Ground-state bootstrap of a loop of three Josephson junctions

Superconducting islands 1 and 2 and the ground, 0, are joined by the junctions 1–0, 1–2 (flux phase π) and 2–0. A junction of the default area, 1, has capacitance C and Josephson energy 15, in units of e²/2C. A further capacitance C joins 1–0. H = 4nᵀc⁻¹n + V, where c is the capacitance matrix in units of C, nⱼ = −i ∂/∂φⱼ counts Cooper pairs, with no cut-off, and
  V = −15 cos φ₁ − 15 cos φ₂ + 15 cos(φ₁ − φ₂).
Bound the ground energy E₀ on both sides.

Bounds, including derived ones, are rounded outwards (lower ones down, upper ones up). Gaps and growth factors come from the printed numbers, and keep two significant digits.

Here c = [3, −1; −1, 2], so the charging energy is 1.6n₁² + 1.6n₁n₂ + 2.4n₂². The ground state is invariant under (φ₁, φ₂) → (−φ₁, −φ₂). For an angle θ, write i[H, θ] = 2κm with [θ, m] = i, and V′ = i[m, V]. The stationarity of m sin tθ is the recursion 2κt⟨m cos tθ m⟩ = ⟨V′ sin tθ⟩ − ½κt³⟨cos tθ⟩. For instance, at t = 1:
  θ = φ₁: κ = 1.6, m = n₁ + 0.5n₂, V′ = 15 sin φ₁ + 7.5 sin φ₂ − 7.5 sin(φ₁ − φ₂)
    ⟨m cos θ m⟩ = (150 − 16⟨cos φ₁⟩ − 75⟨cos φ₂⟩ − 150⟨cos 2φ₁⟩ − 75⟨cos(φ₁ + φ₂)⟩ + 75⟨cos(φ₁ − φ₂)⟩ + 75⟨cos(2φ₁ − φ₂)⟩)/64
  θ = φ₁ − φ₂: κ = 2.4, m = (n₁ − 2n₂)/3, V′ = 5 sin φ₁ − 10 sin φ₂ − 15 sin(φ₁ − φ₂)
    ⟨m cos θ m⟩ = (−75 + 50⟨cos φ₁⟩ + 25⟨cos φ₂⟩ − 12⟨cos(φ₁ − φ₂)⟩ − 25⟨cos(2φ₁ − φ₂)⟩ − 50⟨cos(φ₁ − 2φ₂)⟩ + 75⟨cos(2φ₁ − 2φ₂)⟩)/48
  θ = φ₂: κ = 2.4, m = (n₁ + 3n₂)/3, V′ = 5 sin φ₁ + 15 sin φ₂ + 10 sin(φ₁ − φ₂)
    ⟨m cos θ m⟩ = (75 − 50⟨cos φ₁⟩ − 12⟨cos φ₂⟩ − 25⟨cos(φ₁ + φ₂)⟩ + 25⟨cos(φ₁ − φ₂)⟩ − 75⟨cos 2φ₂⟩ + 50⟨cos(φ₁ − 2φ₂)⟩)/48

For a real periodic F, H is the local energy ε = (H exp F)/exp F plus a positive form in the operators ∂ⱼ − ∂ⱼF. Take
  F = 1.7 cos φ₁ + 1.6 cos φ₂ − 1.6 cos(φ₁ − φ₂)
  ∂₁F = −1.7 sin φ₁ + 1.6 sin(φ₁ − φ₂)
  ∂₂F = −1.6 sin φ₂ − 1.6 sin(φ₁ − φ₂)
  ε = −8.456 − 8.184 cos φ₁ − 8.984 cos φ₂ + 2.312 cos 2φ₁ + 2.176 cos(φ₁ + φ₂) + 8.984 cos(φ₁ − φ₂) + 3.072 cos 2φ₂ − 2.176 cos(2φ₁ − φ₂) − 4.096 cos(φ₁ − 2φ₂) + 3.072 cos(2φ₁ − 2φ₂)
A sum of squares proves ε ≥ −17.7, so E₀ ≥ −17.7. With more harmonics,
  F = 1.62 cos φ₁ + 1.87 cos φ₂ − 1.87 cos(φ₁ − φ₂) − 0.13 cos 2φ₂ + 0.17 cos(φ₁ − 2φ₂) − 0.13 cos(2φ₁ − 2φ₂)
  ε = −10.76992 − 6.45936 cos φ₁ − 5.65 cos φ₂ + 1.99136 cos 2φ₁ + 1.6456 cos(φ₁ + φ₂) + 5.65 cos(φ₁ − φ₂) + 2.94828 cos 2φ₂ − 1.6456 cos(2φ₁ − φ₂) − 0.33696 cos(φ₁ + 2φ₂) − 3.56112 cos(φ₁ − 2φ₂) − 1.16688 cos 3φ₂ + 2.94828 cos(2φ₁ − 2φ₂) + 2.04952 cos(φ₁ − 3φ₂) + 0.08112 cos 4φ₂ − 0.33696 cos(3φ₁ − 2φ₂) − 2.04952 cos(2φ₁ − 3φ₂) − 0.1768 cos(φ₁ − 4φ₂) + 1.16688 cos(3φ₁ − 3φ₂) + 0.22376 cos(2φ₁ − 4φ₂) − 0.1768 cos(3φ₁ − 4φ₂) + 0.08112 cos(4φ₁ − 4φ₂)
Now ε ≥ −16.97, so E₀ ≥ −16.97.

At level L, an operator O combines products of up to L of V's exponentials, and of up to L − 1 with one nⱼ. Every state has ⟨O†O⟩ ≥ 0, and the ground state is stationary and has ⟨O†[H, O]⟩ ≥ 0 too. The least and greatest ⟨H⟩ that they allow bound E₀, by exactly checked semidefinite duals. The gap is from the lower bound to the best trial energy, relative to the zero-point energy, E₀ − min V ≈ 6.36.

L | operators | lower, from ⟨O†O⟩ alone | lower | upper | gap | seconds
1 | 9 | −18.06 | −17.54 | none | 0.22 | 0.07
2 | 33 | −16.34 | −16.189 | −14.71 | 0.0076 | 0.3
3 | 75 | −16.181 | −16.14075 | −15.67 | 4.1×10⁻⁵ | 4
4 | 135 | −16.1498 | −16.1404939 | −15.85 | 6.9×10⁻⁷ | 33

Trial states give E₀ ≤ −15.32 (a product state) and E₀ ≤ −16.1404895 (all |nⱼ| ≤ 15). The bootstrap's upper bound can't pass about −16.04, the ground energy with n shifted by (0, 0.5), whose commutators are the same. With constraints left out at level 3:

restriction | lower | distance from the best trial energy grows by
no exponential multiplies an nⱼ | −16.27 | ×500
no product of three exponentials | −16.1427 | ×8.5
no new operator uses φ₁ | −16.156 | ×60
no new operator uses φ₁ − φ₂ | −16.1498 | ×36
no new operator uses φ₂ | −16.1498 | ×36

The constraints bound other means too. The last two columns are uncertified.

mean of | certified at level 3, with ⟨H⟩ ≤ the trial energy | an optimum of ⟨O†O⟩ ≥ 0 at level 1 | product state
cos φ₁ | [0.4829, 0.4877] | 0.49 | 0.53
cos(φ₁ − φ₂) | [−0.3890, −0.3833] | −0.42 | −0.24
cos φ₂ | [0.3833, 0.3890] | 0.42 | 0.47
n₁² | [0.963, 0.978] | 0.66 | 0.95
n₁n₂ | [−0.3708, −0.3609] | −0.30 | 0 within 10⁻⁴
n₂² | [0.7266, 0.7365] | 0.59 | 0.75

O = −sin φ₁ + 0.7 sin φ₂ − 0.7 sin(φ₁ − φ₂) has zero mean, ⟨O[H, O]⟩ ≤ 1.365 and ⟨O²⟩ ≥ 3.016, so E₁ − E₀ ≤ 0.453 (diagonalization gives 0.238). With a flux phase of 0 on junction 1–2 instead, level 3 and a trial state put E₀ in [−35.55185, −35.55183], lower by at least 19.4. The harmonic approximation min V + ½Σω, with min V ≈ −22.5 and ω ≈ 6.00, 7.75, gives −15.625, which is provably too high.